BHe⁶⁺ at a bond length of 6, lowest δ state: a short moment bootstrap, with its complete proof

An electron moves around two fixed nuclei on the z axis: A, of charge 5, at z = −3, and B, of charge 2, at z = 3. The boron nucleus is A, not B. The electron's distances are a from A and b from B. E is the lowest level with angular momentum 2 about the z axis. In atomic units, without the constant Coulomb energy between A and B,
  H = −∇²/2 + V, with V = −5/a − 2/b.
A large variational calculation gives E ≈ −1.71219 (computed), and the continuum for this symmetry starts at 0. The task is to bound E from both sides without a basis set, by a proof that can be checked by hand.

Use the prolate spheroidal coordinates λ = (a + b)/6 and μ = (a − b)/6, and let p = λ² − μ², so that λ ≥ 1, −1 ≤ μ ≤ 1 and V = μ/p − 7λ/(3p). The lowest state is unique and has no nodes beyond those that its symmetry forces, so it is χ times a function of λ and μ, where χ = (x + iy)². As ∇²χ = 0, ∇²(χf) = χΔf, where Δf = ∇²f + 2∇χ·∇f/χ. Then
  |∇λ|² = (λ² − 1)/(9p), |∇μ|² = (1 − μ²)/(9p), ∇λ·∇μ = 0, Δλ = 2λ/(3p), Δμ = −2μ/(3p).

Let ψ be the lowest state, ⟨X⟩ the mean of X with weight |ψ|², and g = ∇ ln(ψ/χ). For any function f, ⟨f(H − E)⟩ = 0, which after integrating by parts reads
  ⟨f|g|²/2 + f(V − E) − Δf/4⟩ = 0.
For any vector field Y, integrating by parts gives
  ⟨Y·g + div Y/2⟩ = 0,
where div includes the weight |χ|², so that div(h∇v) = ∇h·∇v + hΔv. Here Y and ∇f must stay bounded near the charges, have no jumps, and grow at most like a power, so that no boundary term is left. The bootstrap keeps a few of these identities, forgets that they come from a wave function, and allows any probability distribution of the configuration and of g that satisfies them. The bound is the lowest energy of any allowed distribution. An identity that this distribution already satisfies can't improve it alone. One that it violates may not either, if other distributions tie with it. To prove a bound, add the identities with multipliers, so that f and Y become sums. Completing the square in g gives
  ⟨f(V − E) − Δf/4 + div Y/2 − |Y|²/(2f)⟩ ≤ 0, provided that f ≥ 0.
So if the function in these brackets is nowhere negative with E₀ in place of E, then (E − E₀)⟨f⟩ ≥ 0, and E ≥ E₀. “Proved” means that this was verified rigorously for all configurations by Bernstein subdivision. Proved bounds are rounded outwards, the window comes from the printed bounds, and its percentage is rounded up. Limits are for ε → 0⁺, and a vanishing probability can still add to a mean that is large there. The distributions are rounded, so they meet even the kept identities only to within about 3% of their terms.

Each round scans a list of 18 simple identities for single additions, taking each f with its matching Y. It also looks for groups, by adding all the identities up to some degree and, if they gain, dropping the least useful in turn. It sets aside additions that gain too little, are numerically doubtful, or would bring more than 6 new identities or 10 in all. Of the rest it keeps the one with the largest estimate of ln(old gap/new gap)/(n + 1), even if another has a better bound. Here n is the number of identities added, and the gap is to the computed E. Any other additions shown are picked afterwards, and only if their bounds are worse and don't nearly tie. The tests on the distributions also come afterwards, and play no part in the choice.

Start with (1) and (2):
  (1) f = 1: ⟨|g|²⟩/2 + ⟨μ/p⟩ − 7⟨λ/p⟩/3 − E = 0.
  (2) Y = ∇λ: ⟨∇λ·g⟩ + ⟨λ/p⟩/3 = 0.
With f = 1 and Y = 10∇λ, E ≥ −5.6 is proved.
The allowed distribution with the lowest energy is about this one (computed), which no wave function has:
  probability 1 at λ = 1/ε + 1, μ = 0 (far away, in the midplane), with g = −10∇λ
  probability 6.7ε at λ = 1, μ = ε − 1 (at A), with g = −10∇λ

Round 1. Some of the candidate identities, tested on this distribution with E = −5.6:
  (3) f = λ: ⟨λ|g|²⟩/2 − ⟨λ/p⟩/6 − 7⟨λ²/p⟩/3 + ⟨λμ/p⟩ − E⟨λ⟩ = 0.
    Here the left side tends to +∞.
  (4) Y = λ∇λ: ⟨λ∇λ·g⟩ + 7⟨λ²/p⟩/18 − ⟨1/p⟩/18 = 0.
    Here the left side tends to −∞.
  (5) Y = μ∇μ: ⟨μ∇μ·g⟩ + ⟨1/p⟩/18 − 7⟨μ²/p⟩/18 = 0.
    Here the left side is 0 + 0.19 − 1.30 ≈ −1.11.
  (6) Y = μ∇λ: ⟨μ∇λ·g⟩ + ⟨λμ/p⟩/3 = 0.
    Here the left side is 0 − 1.12 ≈ −1.12.
  (7) Y = ∇μ: ⟨∇μ·g⟩ − ⟨μ/p⟩/3 = 0.
    Here the left side is 0 + 1.12 ≈ 1.12.
Adding identities to those kept so far would give (computed):
  (3) and (4): E ≥ −5.1
  (5): E ≥ −1.8
  (6): no gain (meaning under about 1% of what is left to gain)
  (7): E ≥ −2.7
Keep (5). With f = 1 and Y = 5.4∇λ − 6μ∇μ, E ≥ −1.843 is proved.
The allowed distribution with the lowest energy is about this one (computed), which no wave function has:
  probability 1 at λ = 1.31, μ = −0.75 (1.7 from A), with g = −5.4∇λ − 4.5∇μ

Round 2. Some of the candidate identities, tested on this distribution with E = −1.843:
  (8) f = μ: ⟨μ|g|²⟩/2 + ⟨μ/p⟩/6 − 7⟨λμ/p⟩/3 + ⟨μ²/p⟩ − E⟨μ⟩ = 0.
    Here the left side is −1.07 − 0.11 + 1.99 + 0.49 − 1.38 ≈ −0.08.
  (6) as above.
    Here the left side is 0.279 − 0.284 ≈ −0.005.
  (7) as above.
    Here the left side is −0.190 + 0.217 ≈ 0.027.
Adding identities to those kept so far would give (computed):
  (6) and (8): E ≥ −1.796
  (7): E ≥ −1.752
Keep (7). With f = 1 and Y = 5.25∇λ + (3.2 − 2.02μ)∇μ, E ≥ −1.753 is proved.
The allowed distribution with the lowest energy is about this one (computed), which no wave function has:
  probability 0.974 at λ = 1.33, μ = −0.74 (1.8 from A), with g = −5.25∇λ − 4.69∇μ
  probability 0.026 at λ = 1.32, μ = 1 (on the axis, 0.96 from B), with g = −5.25∇λ − 1.2∇μ

Round 3. Some of the candidate identities, tested on this distribution with E = −1.753:
  (3) as above.
    Here the left side is 1.89 − 0.18 − 3.43 − 0.74 + 2.33 ≈ −0.13.
  (4) as above.
    Here the left side is −0.496 + 0.572 − 0.046 ≈ 0.030.
  (9) Y = μ²∇μ: ⟨μ²∇μ·g⟩ + ⟨μ/p⟩/9 − 4⟨μ³/p⟩/9 = 0.
    Here the left side is −0.103 − 0.062 + 0.128 ≈ −0.037.
  (10) Y = λ∇μ: ⟨λ∇μ·g⟩ − ⟨λμ/p⟩/3 = 0.
    Here the left side is −0.250 + 0.246 ≈ −0.004.
  (11) f = μ²: ⟨μ²|g|²⟩/2 − ⟨1/p⟩/18 + 7⟨μ²/p⟩/18 − 7⟨λμ²/p⟩/3 + ⟨μ³/p⟩ − E⟨μ²⟩ = 0.
    Here the left side is 0.80 − 0.05 + 0.18 − 1.46 − 0.29 + 0.98 ≈ 0.16.
  (12) Y = μ²∇λ: ⟨μ²∇λ·g⟩ + ⟨λμ²/p⟩/3 = 0.
    Here the left side is −0.211 + 0.209 ≈ −0.002.
Adding identities to those kept so far would give (computed):
  (3) and (4): E ≥ −1.751
  (9): E ≥ −1.723
  (10): no gain
  (11) and (12): E ≥ −1.725
Keep (9). The optimum is near f = 1 and Y = 5.19∇λ + (3.87 − 1.88μ − 0.868μ²)∇μ.
The search goes on, and adds identities in one more round. A short proof is then sought for each round in turn, from the last back, and this is the latest round that gives one. The best bound proved along the way, by Bernstein subdivision, is E ≥ −1.7162, with f = 1 + 3.653λ − 3.49μ and Y = (3.864 + 20.3λ − 20μ)∇λ + (−3.7 + 20λ − 22.343μ − 1.27μ²)∇μ.

No short proof is found for E₀ = −1.724, so settle for E₀ = −1.727. Try larger and larger scales for the multipliers, rounding them to whole numbers one at a time and optimizing the rest again. The shortest proof found has f = 20 and Y = 104∇λ + (77 − 38μ − 17μ²)∇μ. Then
  Δf = 0
  div Y = −2(19 − 312λ + 248μ − 133μ² − 68μ³)/(9p)
  |Y|² = 10816(λ² − 1)/(9p) + (1 − μ²)(77 − 38μ − 17μ²)²/(9p)
  U = f(V − E₀) − Δf/4 + div Y/2 = (15543p − 50(19 + 108λ + 68μ − 133μ² − 68μ³))/(450p)
No term of f is negative, so it remains to show that 2fU ≥ |Y|². Multiply by D = 225(λ² − μ²), which is positive:
  2DU = −950 − 5400λ − 3400μ + 15543λ² − 8893μ² + 3400μ³
  D|Y|² = −122175 − 146300μ + 270400λ² − 177575μ² + 178600μ³ + 36575μ⁴ − 32300μ⁵ − 7225μ⁶
  N = D(2fU − |Y|²) = 103175 − 108000λ + 78300μ + 40460λ² − 285μ² − 110600μ³ − 36575μ⁴ + 32300μ⁵ + 7225μ⁶
N/(Df²) is lowest near λ = 1.4, μ = −0.67, so try simple squares, including some that are small there, along with factors that can't be negative in any configuration, and choose among them by linear programming:
  N = 4440(4 − 3λ)² + 4060(1 − μ²)(2 + 3μ)² + 2100(1 − μ)(1 − μ²)(2 + 3μ)² + 120(3 − 2λ)² + 6390(1 + μ)²(1 − μ²)² + 310μ²(1 + μ)(1 − μ)³ + 25 + 20λ² + 195μ² + 55μ⁴ + 1145μ⁶
In the final forms, every term is a product of squares and of factors that are nonnegative in the allowed ranges, so N ≥ 0 everywhere, and E ≥ −1.727.

For an upper bound, try ψ = χP exp(−S), with S = αλ and P a polynomial. With the parameters optimized (computed), a constant polynomial gives −1.2299. Add up to three more terms, one at a time, for as long as each closes at least 5% of the gap to the computed E and leaves the working short.
For the first of them, 10 candidates are tried. The best, and a few of those that do clearly worse, would give:
  μ: −1.4204
  μ³: −1.3934
  λ: −1.2301
  μ⁴: −1.2707
Keep μ.
The other nine are tried for the next term, and are listed in the same way:
  μ²: −1.5735
  λ³: −1.4204
  λ²μ²: −1.5544
  μ⁴: −1.5649
  λ: −1.4204
Keep μ².
The other eight are tried for the next term, and are listed in the same way:
  λμ²: −1.5735
  λμ: −1.5735
  μ³: −1.6616
  λ: −1.5735
Keep μ³.

Take S = 5λ and P = 1 − 4μ + 21μ² − 26μ³. By the variational principle E ≤ ⟨WP² + |∇P|²/2⟩/⟨P²⟩, where ⟨X⟩ is now the mean of X with weight |χ|² exp(−2S). Here
  W = V + ΔS/2 − |∇S|²/2 = (25 − 12λ + 18μ − 25λ²)/(18p)
  P² = 1 − 8μ + 58μ² − 220μ³ + 649μ⁴ − 1092μ⁵ + 676μ⁶
  |∇P|²/2 = 2(4 − 84μ + 593μ² − 1554μ³ + 924μ⁴ + 1638μ⁵ − 1521μ⁶)/(9p)
The volume element times |χ|² is proportional to (1 − μ²)²(λ² − 1)²(λ² − μ²), with μ from −1 to 1 and λ from 1 to ∞. Every integrand is then a polynomial times exp(−kλ), and the integrals Aₙ of λⁿ exp(−kλ) obey Aₙ = A₀ + nAₙ₋₁/k.
With the exact means, ⟨P²⟩ ≈ 44.5409 and ⟨WP² + |∇P|²/2⟩ ≈ −73.9146, which proves E ≤ −1.6594.

Together, −1.727 ≤ E ≤ −1.6594, a window of 0.0676. The continuum for this symmetry starts at 0, so the state is bound, and the window is at most 4.1% of its binding energy.